Replacing the long-range repulsion in a C₁₂H₁₂ non-Kekulé diradical with one square by a short-range lower bound

The molecule is C₁₂H₁₂, with the SMILES [CH2]C=CC(C=C[CH2])=CC1=CC=C1. Its 12 carbons, numbered in that order, have one π orbital each, and the 12 bonds are 1–2–…–7, 8–9–10–11–12, 4–8 and 9–12. The Hamiltonian is H = −t Σ hᵢⱼ + U Σ nᵢ↑nᵢ↓ + Σ Vᵢⱼ(nᵢ − 1)(nⱼ − 1), where hᵢⱼ = Σσ (c†ᵢσ cⱼσ + h.c.) hops along a bond. Here t = 2.4 eV and U = 11.26 eV. The geometry is idealized as flat, with bonds of 1.4 Å, regular rings, radial bonds from the rings and 120° angles in the chains; 1–2–3–4, 2–3–4–5, 8–4–5–6, 3–4–8–9, 4–5–6–7 and 4–8–9–12 are trans. The last sum has each pair of atoms once. At r Å apart, Vᵢⱼ is Ohno's form U/√(1 + (Ur/14.4)²) rounded to 0.01 eV, which at the shortest distances gives 7.59 eV at 1.40 Å, 6.11 eV at 1.98 Å and 5.25 eV at 2.425 Å.

E₀ is the lowest energy of this finite Pariser–Parr–Pople model with 12 π electrons. How much of the repulsion can a short-range model keep, while staying below it as an operator?

Bounds are rounded outwards (lower ones down, upper ones up), and the uniform repulsion W is rounded down. Errors come from the printed numbers.

Up to one-body terms the repulsion is ½Σᵢⱼ Vᵢⱼnᵢnⱼ, with Vᵢᵢ = U. Some of its rows are:
atom 1: 11.26, 7.59, 5.25, 3.67, 2.87, 2.77, 2.20, 3.28, 2.51, 2.12, 1.87, 2.12
atom 2: 7.59, 11.26, 7.59, 5.25, 3.67, 3.28, 2.51, 4.68, 3.28, 2.65, 2.28, 2.65
atom 3: 5.25, 7.59, 11.26, 7.59, 5.25, 4.68, 3.28, 5.25, 3.67, 3.08, 2.50, 2.79
atom 4: 3.67, 5.25, 7.59, 11.26, 7.59, 5.25, 3.67, 7.59, 5.25, 4.30, 3.24, 3.60
atom 5: 2.87, 3.67, 5.25, 7.59, 11.26, 7.59, 5.25, 5.25, 4.68, 4.70, 3.31, 3.30
atom 6: 2.77, 3.28, 4.68, 5.25, 7.59, 11.26, 7.59, 3.67, 3.28, 3.38, 2.57, 2.52

Put xᵢ = nᵢ − 1, so that Σxᵢ = 0; all eigenvalues below are on such neutral vectors. If V − W is positive semidefinite on them, dropping ½x·(V − W)x can only lower the energy. This is Onsager's argument, and it leaves the repulsion W and a one-body potential. The simpler model's ground state, tried in the full H, also gives an upper bound. A uniform on-site W can be as large as V's least eigenvalue, 1.799 eV, whose charge pattern is (0.04, −0.19, 0.30, −0.52, 0.27, −0.15, 0.02, 0.42, −0.45, 0.22, −0.17, 0.22). With W = 1.79 eV, the dropped term's mean in H's numerical ground state is spread over V's eigenvectors as follows.

eigenvalue v | ⟨x²⟩ along it | ½(v − 1.79)⟨x²⟩
1.799 | 0.6596 | 0.003
2.054 | 0.5317 | 0.070
2.763 | 0.5718 | 0.278
3.012 | 0.5209 | 0.318
3.712 | 0.4708 | 0.452
4.738 | 0.3392 | 0.500
5.291 | 0.3172 | 0.555
6.189 | 0.2465 | 0.542
10.704 | 0.1607 | 0.716
15.243 | 0.0617 | 0.415
20.488 | 0.0448 | 0.419

A small semidefinite program then chooses, for each of three ranges, a W that is positive semidefinite on neutral vectors and makes that mean nearly least, and V − W ⪰ 0 is checked exactly after rounding. The longest-ranged W is not shown. The table has each entry where some W isn't 0.

atom or pair | V | W on-site | W up to one bond
1 | 11.26 | 5.68 | 7.40
2 | 11.26 | 0.73 | 4.39
3 | 11.26 | 3.49 | 3.29
4 | 11.26 | 0.17 | 3.76
5 | 11.26 | 3.29 | 3.04
6 | 11.26 | 0.95 | 5.24
7 | 11.26 | 5.13 | 7.04
8 | 11.26 | 3.38 | 4.90
9 | 11.26 | 0.56 | 2.93
10 | 11.26 | 1.85 | 5.01
11 | 11.26 | 2.49 | 6.05
12 | 11.26 | 2.72 | 4.38
1–2 | 7.59 | 0 | 2.51
2–3 | 7.59 | 0 | 0.50
3–4 | 7.59 | 0 | 0.95
4–5 | 7.59 | 0 | 0.77
4–8 | 7.59 | 0 | 1.52
5–6 | 7.59 | 0 | 1.03
6–7 | 7.59 | 0 | 2.87
8–9 | 7.59 | 0 | 1.25
9–10 | 7.59 | 0 | 0.81
9–12 | 7.59 | 0 | 0.34
10–11 | 7.59 | 0 | 2.12
11–12 | 7.59 | 0 | 1.89

Each interacting model's energy is certified by Barta's inequality in Lieb's cone of spin-reflection-positive states, in about 8.0 s. The best determinant found, with Sᶻ = 1, gives −22.708 eV, which is 1.327 eV above the last row's upper bound. Errors are measured from that bound, as shares of this correlation energy.

W | largest eigenvalue of V − W | dropped term's mean in H's state | Σ⟨nᵢ↑nᵢ↓⟩ in the simpler model | E₀ ≥ | E₀ ≤ | lower bound's error
none (Hartree) | 20.49 | 7.782 | degenerate | −33.924 | – | 745%
uniform on-site | 18.70 | 4.268 | 2.47 | −29.198 | −22.838 | 389%
on-site | 18.23 | 3.137 | 2.29 | −27.782 | −23.213 | 282%
up to one bond | 13.38 | 1.375 | 2.13 | −25.577 | −23.829 | 116%
up to two bonds | 5.99 | 0.783 | 2.04 | −24.864 | −23.985 | 62%
all of V | 0.00 | 0.000 | 1.96 | −24.036 | −24.035 | –

Cutting V off in the fluctuations x, while keeping the one-body potential, isn't safe. Taking U alone or U and the bonds' Vᵢⱼ as W leaves least eigenvalues of −9.46 and −10.74 eV in V − W, and gives energies of about −14.068 and −31.132 eV, the first of which is above E₀.